Does a sum of classical squares stay positive?

(a) On the line, with [x, p] = i, let H be the Weyl-ordered operator with the symbol h = (4x² + p² − 2)² + (1/2)p². Prove or refute the claim H ≥ 0, and enclose E₀, the infimum of ⟨H⟩.
(b) As in (a), with h = (4x² + p² − 2)² + p².
(c) As in (a), with h = (4x² + p² − 2)² + 2p².

Bounds are rounded outwards (lower ones down, upper ones up). Gaps and percentages come from the rounded numbers as printed.

(a) Expanded, h = 16x⁴ + 8x²p² + p⁴ − 16x² − 7p²/2 + 4. Weyl ordering turns x²p² into px²p − 1/2. So H = p⁴ + 8px²p − (7/2)p² + 16x⁴ − 16x².

H is real, so take ψ real. Products are reduced by parts: ∫fψψ′ = −½∫f′ψ², ∫fψ′ψ″ = −½∫f′ψ′² and ∫fψψ″ = ∫(½f″ψ² − fψ′²).

The squares
  ‖ψ″ − 4x²ψ + (11/5)ψ‖² = ⟨p⁴ + 8px²p − (22/5)p² + 16x⁴ − (88/5)x² − 79/25⟩
  (9/10)‖ψ′ + (4/3)xψ‖² = ⟨(9/10)p² + (8/5)x² − 6/5⟩
add up to ⟨H − 109/25⟩, so E₀ ≥ 109/25 = 4.36.

The state e^(−x²) has ⟨p⁴⟩ = 3, ⟨px²p⟩ = 3/4, ⟨p²⟩ = 1, ⟨x⁴⟩ = 3/16 and ⟨x²⟩ = 1/4, so E₀ ≤ 3 + 6 − 7/2 + 3 − 4 = 9/2 = 4.5.

So 4.360 ≤ E₀ ≤ 4.500, a gap of 3.1% of |E₀|. Numerically (uncertified) E₀ ≈ 4.4924. On the same scale the lower bound misses it by 2.9%, and the upper by 0.17%. The claim holds here. It can fail: the symbol x²p² gives px²p − 1/2, whose infimum is −1/4.

(b) Expanded, h = 16x⁴ + 8x²p² + p⁴ − 16x² − 3p² + 4. So H = p⁴ + 8px²p − 3p² + 16x⁴ − 16x².

The squares
  ‖ψ″ − 4x²ψ + (7/3)ψ‖² = ⟨p⁴ + 8px²p − (14/3)p² + 16x⁴ − (56/3)x² − 23/9⟩
  (5/3)‖ψ′ + (6/5)xψ‖² = ⟨(5/3)p² + (12/5)x² − 2⟩
  (4/15)‖xψ‖² = ⟨(4/15)x²⟩
add up to ⟨H − 41/9⟩, so E₀ ≥ 41/9 > 4.555.

Mixing xψ′ into the squares does better:
  ‖ψ″ + 4x²ψ + 4xψ′ + (15/8)ψ‖² = ⟨p⁴ + 8px²p − (31/4)p² + 16x⁴ − 33x² + 257/64⟩
  (19/4)‖ψ′ + (71/38)xψ‖² = ⟨(19/4)p² + (5041/304)x² − 71/8⟩
  (127/304)‖xψ‖² = ⟨(127/304)x²⟩
These add up to ⟨H − 311/64⟩, so E₀ ≥ 311/64 > 4.859.

The state e^(−x²) has ⟨p⁴⟩ = 3, ⟨px²p⟩ = 3/4, ⟨p²⟩ = 1, ⟨x⁴⟩ = 3/16 and ⟨x²⟩ = 1/4, so E₀ ≤ 3 + 6 − 3 + 3 − 4 = 5.

So 4.859 ≤ E₀ ≤ 5.000, a gap of 2.8% of |E₀|. Numerically (uncertified) E₀ ≈ 4.9706. On the same scale the lower bounds 4.555 and 4.859 miss it by 8.4% and 2.2%, and the upper by 0.59%. The claim holds here.

(c) Expanded, h = 16x⁴ + 8x²p² + p⁴ − 16x² − 2p² + 4. So H = p⁴ + 8px²p − 2p² + 16x⁴ − 16x².

The squares
  ‖ψ″ − 4x²ψ + (29/12)ψ‖² = ⟨p⁴ + 8px²p − (29/6)p² + 16x⁴ − (58/3)x² − 311/144⟩
  (17/6)‖ψ′ + (18/17)xψ‖² = ⟨(17/6)p² + (54/17)x² − 3⟩
  (8/51)‖xψ‖² = ⟨(8/51)x²⟩
add up to ⟨H − 743/144⟩, so E₀ ≥ 743/144 > 5.159.

Mixing xψ′ into the squares does better:
  ‖ψ″ + 4x²ψ + 4xψ′ + (7/4)ψ‖² = ⟨p⁴ + 8px²p − (15/2)p² + 16x⁴ − 34x² + 65/16⟩
  (11/2)‖ψ′ + (79/44)xψ‖² = ⟨(11/2)p² + (6241/352)x² − 79/8⟩
  (95/352)‖xψ‖² = ⟨(95/352)x²⟩
These add up to ⟨H − 93/16⟩, so E₀ ≥ 93/16 > 5.812.

The state e^(−7x²/8) has ⟨p⁴⟩ = 147/64, ⟨px²p⟩ = 3/4, ⟨p²⟩ = 7/8, ⟨x⁴⟩ = 12/49 and ⟨x²⟩ = 2/7, so E₀ ≤ 147/64 + 6 − 7/4 + 192/49 − 32/7 = 18483/3136 < 5.894.

So 5.812 ≤ E₀ ≤ 5.894, a gap of 1.4% of |E₀|. Numerically (uncertified) E₀ ≈ 5.8888. On the same scale the lower bounds 5.159 and 5.812 miss it by 12% and 1.3%, and the upper by 0.088%. The claim holds here.